Partition function of an Ising antiferromagnet on a wheel of 7 spokes

Spins σ = ±1 on sites a to h have H = −ΣJσσ′ over 14 bonds.
J = −1: ab, ac, ad, ae, af, ag, ah, bc, bh, cd, de, ef, fg, gh
Bound ln Z at kT = 2.

Bounds are rounded outwards (lower ones down, upper ones up), and the gaps between them come from the printed numbers.

As a trial state, keep only the tree ah, bc, bh, cd, de, ef, fg. Correlations multiply along it, with t = tanh(1/2) = 0.4621, so the other bonds' J⟨σσ⟩ are: ab via h, −t²; ac via hb, t³; ad via hbc, −t⁴; ae via hbcd, t⁵; af via hbcde, −t⁶; ag via hbcdef, t⁷; gh via fedcb, −t⁶. Gibbs–Bogoliubov adds (−t² + t³ − t⁴ + t⁵ − 2t⁶ + t⁷)/T to 8 ln 2 + 7 ln cosh(1/2), so ln Z ≥ 6.308. Retuning the tree's correlations gives 6.326, with bh moving most, to −0.35.

If a random tree contains each bond with probability ρ, then H is the mean of tree models with couplings J/ρ, and convexity bounds ln Z from above. With the two trees
ac, ae, af, ag, bh, cd, gh
ab, ad, ah, bc, de, ef, fg
equally likely, ln Z ≤ 8 ln 2 + 7 ln cosh(1) ≤ 8.582. Over all 841 spanning trees, ρ is the effective resistance: 13/29 on ab, ac, ad, ae, af, ag, ah; 16/29 on bc, bh, cd, de, ef, fg, gh. That gives 8.598.

Any n sites can hold Σρ ≤ n − 1, and within that limit the best ρ evens out |J|/ρ. The densest part is the whole graph, with Σ|J| = 14 for seven tree bonds. So ln Z ≤ 8 ln 2 + 7 ln cosh(1) ≤ 8.582, whatever the signs.

Splitting Z by the relative signs of some spins merges them into one, which feels the sum of their fields. Each line bounds one branch's ln Z with its own best ρ, after any constant ΣJσσ′/T among the merged spins.
a = b: field −2c − d − e − f − g − 2h; −1/2 + 7 ln 2 + 6 ln cosh(13/12) ≤ 7.344
a = −b: field −d − e − f − g; 1/2 + 7 ln 2 + 4 ln cosh(7/8) + 2 ln cosh(1/2) ≤ 6.961
a = b = e: field −2c − 2d − 2f − g − 2h; −1 + 6 ln 2 + 2 ln cosh(5/4) + 3 ln cosh(7/6) ≤ 6.12859
a = b = −e: field −2c − g − 2h; 6 ln 2 + 3 ln cosh(1) + 2 ln cosh(1/2) ≤ 5.70046
a = −b = e: field −2d − 2f − g; 6 ln 2 + 3 ln cosh(1) + 2 ln cosh(1/2) ≤ 5.70046
a = −b = −e: field −g; 1 + 6 ln 2 + 4 ln cosh(1/2) ≤ 5.63935
a = b = e = g: field −2c − 2d − 3f − 3h; −3/2 + 5 ln 2 + 2 ln cosh(3/2) + 2 ln cosh(5/4) ≤ 4.9482
a = b = e = −g: field −2c − 2d − f − h; −1/2 + 5 ln 2 + 2 ln cosh(5/4) + 2 ln cosh(1/2) ≤ 4.4775
a = b = −e = g: field −2c − f − 3h; −1/2 + 5 ln 2 + ln cosh(3/2) + ln cosh(1) + 2 ln cosh(1/2) ≤ 4.4952
a = b = −e = −g: field −2c + f − h; 1/2 + 5 ln 2 + ln cosh(1) + 3 ln cosh(1/2) ≤ 4.7599
a = −b = e = g: field −2d − 3f − h; −1/2 + 5 ln 2 + ln cosh(3/2) + ln cosh(1) + 2 ln cosh(1/2) ≤ 4.4952
a = −b = e = −g: field −2d − f + h; 1/2 + 5 ln 2 + ln cosh(1) + 3 ln cosh(1/2) ≤ 4.7599
a = −b = −e = g: field −f − h; 1/2 + 5 ln 2 + 3 ln cosh(1/2) ≤ 4.3261
a = −b = −e = −g: field f + h; 3/2 + 5 ln 2 + 3 ln cosh(1/2) ≤ 5.3261
The table sums Z over these branches and those of further splits, giving each its own retuned tree for the lower bound. The spins are picked greedily for the upper bound, in an untimed search. Gaps are relative to ln Z − 8 ln 2, which by enumeration is 1.164.
spins merged | ln Z ≥ | ln Z ≤ | gap | time
ab | 6.526 | 7.864 | 115% | 0.06 s
abe | 6.668 | 7.199 | 46% | 0.07 s
abeg | 6.703 | 6.828 | 11% | 0.05 s
abegc | 6.709 | 6.710 | 0.086% | 0.03 s

Of seven rings of 3 bonds, all are frustrated; of seven rings of 4 bonds, none is frustrated. Enumeration gives the levels −6 (×14), −4 (×42), −2 (×56), 0 (×58), … and ln Z = 6.709. Bethe's choice ρ = 1 gives 7.227, which the bounds already show to be too high. At other temperatures, without branching, ln Z is bounded as follows.
T | tree ≥ | exact | reweighted ≤
8 | 5.59 | 5.64 | 5.77
4 | 5.75 | 5.89 | 6.39
1 | 8.25 | 9.04 | 14.83
1/2 | 13.53 | 14.69 | 28.70